Certified bond orders and spin correlations of the Petersen graph in the Hubbard model

The 10 sites have one orbital each, and the 15 bonds are 1–2–3–4–5, 1–5, 1–6, 2–7, 3–8, 4–9, 5–10, 6–8, 6–9, 7–9, 7–10 and 8–10. The Hamiltonian is H = −t Σ hᵢⱼ + U Σ nᵢ↑nᵢ↓, where hᵢⱼ = Σσ (c†ᵢσ cⱼσ + h.c.) hops along a bond. Here t = −1 and U = 1, so energies are in units of |t|.

Consider the lowest state of this finite lattice model with six electrons and total spin S = Sᶻ = 1, or the equal mixture if there are several. We bound its expectation values of four local operators X, such as h₁₂, n₁↑n₁↓ and S₁·S₂. A bond's order is ⟨hᵢⱼ⟩/2.

Bounds are rounded outwards (lower ones down, upper ones up, after a tiny safety margin that can shift even round values). Ratios and percentages come from the printed numbers.

The one-electron levels are −2 (four times), 1 (five times) and 3, so six free electrons leave an open shell, with six in the four orbitals at −2. A Lanczos vector of spin 1 over 9450 determinants shows that the lowest triplet has ⟨H⟩ ≤ −11.2772, against −11.2133 for the best determinant found, a correlation energy of 0.0639. So that triplet's ⟨X⟩ lies between the least and greatest values over all moments that obey its ceiling on ⟨H⟩, make ⟨A†B⟩ a positive semidefinite matrix, and have ⟨A†Z⟩ = 0 for Z = Σnᵢ − 6 and the total Sᶻ − 1 and S⁺. They are also invariant under the 120 permutations of the sites that preserve H. A and B run over 1, cᵢσ, nᵢ, nᵢ↑nᵢ↓, cᵢ↑cᵢ↓ and the spins Sᵢ and the families below, together with adjoints, spin-rotated images and i ↔ j.

level | added | moments | ⟨H⟩ ≥ | room under the ceiling | room/correlation energy | seconds for all X
1 | nᵢ↓cᵢ↑ on the 10 sites | 31 | −11.3757 | 0.0985 | 154% | 0.5
2 | Sᶻᵢcⱼ↑ + S⁻ᵢcⱼ↓ on the 15 bonds; Sᶻᵢcₖ↑ + S⁻ᵢcₖ↓ on the 30 pairs i, k two bonds apart | 145 | −11.3246 | 0.0474 | 74% | 6.2
3 | c†ⱼ↓cᵢ↑cᵢ↓ on the 15 bonds; c†ᵢσ cⱼσ′ and cᵢσ cⱼσ′ on the 15 bonds; nᵢcⱼ↑ on the 15 bonds | 292 | −11.2947 | 0.0175 | 27% | 25
4 | stationarity conditions, ⟨[H, A†B]⟩ = 0, true of any eigenstate, for A and B of the form cᵢ↑ or nᵢ↓cᵢ↑ | 292 | −11.2939 | 0.0167 | 26% | 25

Each end of each interval on ⟨X⟩ has its own verified certificate.

X | level 1 | level 2 | level 3 | level 4 | symmetry-averaged trial state
h₁₂ | [−0.800, −0.771] | [−0.799, −0.781] | [−0.7980, −0.7875] | [−0.7961, −0.7912] | −0.7950
n₁↑n₁↓ | [0.028, 0.072] | [0.044, 0.071] | [0.0536, 0.0693] | [0.0591, 0.0663] | 0.0648
S₁·S₂ | [−0.19, 0.11] | [−0.077, −0.034] | [−0.0678, −0.0455] | [−0.0662, −0.0464] | −0.0546
S₁·S₃ | [−0.089, 0.060] | [−0.011, 0.011] | [−0.0035, 0.0074] | [−0.0030, 0.0072] | 0.0018

Stationarity narrows the intervals by 6% for S₁·S₃ up to 54% for n₁↑n₁↓.

A worse trial state raises the ceiling. At level 3 the interval for h₁₂ then grows like this:

ceiling raised by | room | interval | width/√room
0 | 0.0175 | [−0.7980, −0.7875] | 0.079
0.02 | 0.0375 | [−0.7992, −0.7839] | 0.079
0.05 | 0.0675 | [−0.7999, −0.7794] | 0.079
0.3 | 0.3175 | [−0.8001, −0.7521] | 0.085

From the first row to the third, the width goes as the room to the power 0.50, near the ½ expected if the least energy at fixed ⟨X⟩ is quadratic in ⟨X⟩.